Weighted clusters for the spin-1 bilinear-biquadratic model on the breathing kagome lattice, J = (0.6, 1), b = 0.5

Spins 1 sit on the infinite breathing kagome lattice. Its 2D cell has three sites (A1 to A3), and A2(1,−1) is A2 shifted by (1,−1) cells. Each cell's six bonds form two symmetry classes:
class 1, J₁ = 0.6: A1–A2, A1–A3, A2–A3 (making triangles)
class 2, J₂ = 1: A1–A2(1,−1), A1–A3(0,−1), A2–A3(−1,0) (making triangles)
H = Σ J [Sᵢ·Sⱼ + b (Sᵢ·Sⱼ)²] counts each bond once, with b = 0.5 and ħ = 1. Bound the ground-state energy per site, e.

Bounds are rounded outwards (lower ones down, upper ones up). Gaps and percentages come from the printed numbers.

Let c₁, c₂ be the means of ⟨S·S⟩ over each class and q₁, q₂ those of ⟨(S·S)²⟩ over each class. Then e = 0.6 c₁ + c₂ + 0.3 q₁ + 0.5 q₂. One bond has S·S = −2, −1, 1 at total spin 0, 1, 2, with levels 0, −0.3, 0.9 in class 1; 0, −0.5, 1.5 in class 2. Term by term, e ≥ −0.3 − 0.5 = −0.8000.

Any state bounds e from above. These repeat a unit along the given cell vectors, perhaps with commuting or disjoint gates on top, so that interval arithmetic can evaluate them on the infinite lattice.
optimized unit | repeated by | e ≤
three unentangled spins | (1,0) (0,1) | 0.4236
one 9-site cluster | (1,1) (1,−2) | −0.1262
one 9-site cluster joined by three 3-site gates | (1,1) (1,−2) | −0.1263

For Anderson's cluster bound, spread one cell's total couplings, 1.8 for c₁, 3 for c₂, 0.9 for q₁ and 1.5 for q₂, over the matching terms in a cluster, to make an operator W. Averaged over its symmetry copies, ⟨W⟩ = 3e in the ground state, so e ≥ λ/3 for its lowest eigenvalue λ. The weights can be tuned, and other terms added with weights that cancel over equivalent places, since neither changes that average. These are five of 35 clusters tried with tuned weights, each the best trade-off of bound and simplicity in its size range, except III, picked as a weaker contrast:
I, A1 with its four neighbours: A1, A2, A3, A3(0,−1), A2(1,−1)
II, a class-2 triangle with three of its six neighbours: A1, A3(0,−1), A2(1,−1), A2, A3, A1(0,−1)
III, a hexagon: A1, A2, A3(−1,0), A1(−1,0), A2(0,−1), A3(0,−1)
IV, a class-2 triangle with five of its six neighbours: A1, A3(0,−1), A2(1,−1), A2, A3, A1(0,−1), A2(0,−1), A1(1,−1)
V, a class-2 triangle with its six neighbours: A1, A3(0,−1), A2(1,−1), A2, A3, A1(0,−1), A2(0,−1), A1(1,−1), A3(1,−1)

The table has certified lower bounds on e, with the number of free weights in brackets. The gap is from a row's best bound to the best trial state's energy, relative to 1.1930, that state's depth below the infinite-temperature energy 16/15.
cluster | sites | bonds by class | equal weights | tuned weights | added pair terms | added four-site terms | gap | seconds
I | 5 | 3+3 | −0.4044 | −0.2155 (4) | none free | none free | 7.5% | 0.2
II | 6 | 4+3 | −0.3806 | −0.2151 (10) | −0.2149 (18) | −0.2146 (30) | 7.4% | 0.5
III | 6 | 3+3 | −0.5931 | none free | none free | none free | 39% | <0.1
IV | 8 | 7+3 | −0.3483 | −0.2082 (16) | −0.2076 (42) | −0.2064 (180) | 6.7% | 28
V | 9 | 9+3 | −0.3677 | −0.2056 (2) | none free | not run | 6.6% | 2
On V, tuned weights close 67% of the gap from −0.3677 and added pair terms none. The 5 sites of I beat the 6 of III by 0.3776.

Number the sites of V from 1 to 9. Each row's terms share its weight evenly.
for | terms | equal weight | mean in a ground state of that W | tuned weight
c₁ | 1–4, 1–5, 2–6, 2–7, 3–8, 3–9 | 1.2 | −0.214 | 1.7274
c₁ | 4–5, 6–7, 8–9 | 0.6 | −1.000 | 0.0726
c₂ | 1–2, 1–3, 2–3 | 3 | −0.971 | 3
q₁ | 1–4, 1–5, 2–6, 2–7, 3–8, 3–9 | 0.6 | 1.356 | 0.9245
q₁ | 4–5, 6–7, 8–9 | 0.3 | 1.000 | −0.0245
q₂ | 1–2, 1–3, 2–3 | 1.5 | 1.036 | 1.5
Equal weights let c₁ be −1.000 on 4–5 but −0.214 on the equivalent 1–4. Tuning gives these two terms the weights 0.024 and 0.29, and both means become −0.415 in a mixture of the tuned W's lowest states. For total Sᶻ = 0, 1, 2, 3, 4, W's lowest levels are −0.6167, −0.6027, −0.5895, −0.5708, −0.5195, and no other sector goes below the least of them. With these rounded weights, interval Cholesky factorization proves W ≥ −0.6168, so e ≥ −0.2056.

So −0.2056 ≤ e ≤ −0.1263, which is 0.5499 to 0.6292 below the unentangled state's 0.4236. Diagonalizing 12 sites with periods (2,−2) (1,1) gives an uncertified −0.1889.
uncertified mean | optimum of cluster V | best trial state | difference × coefficient in e
c₁ | −0.4154 | −0.1053 | 0.1861
c₂ | −0.9271 | −0.9847 | −0.0576
q₁ | 1.4178 | 1.3648 | −0.0159
q₂ | 1.0908 | 1.0240 | −0.0334
The last column adds up to 0.0792, which differs from cluster V's gap of 0.0793 owing to rounding.

Retuning cluster IV, without added terms, at other values of b gives these bounds, beside its uncertified means:
b | e ≥ | c₁ | c₂ | q₁ | q₂
−0.1 | −1.4799 | −0.68 | −0.83 | 1.65 | 1.44
0.1 | −1.0210 | −0.60 | −0.88 | 1.56 | 1.24
0.3 | −0.6027 | −0.50 | −0.91 | 1.46 | 1.14
0.7 | 0.1694 | −0.33 | −0.93 | 1.33 | 1.06
0.9 | 0.5346 | −0.28 | −0.92 | 1.28 | 1.03
1.3 | 1.2396 | −0.20 | −0.89 | 1.20 | 1.02
Used as a trial state at another b, the original ground state has energy e + (0.6 q₁ + q₂)(b − 0.5), which can't be below that row's bound. Since e ≤ −0.1263, b = 1.3 gives 0.6 q₁ + q₂ ≥ (1.2396 + 0.1263)/0.8 ≥ 1.707 and b = 0.1 gives 0.6 q₁ + q₂ ≤ (−1.0210 + 0.1263)/(−0.4) ≤ 2.237.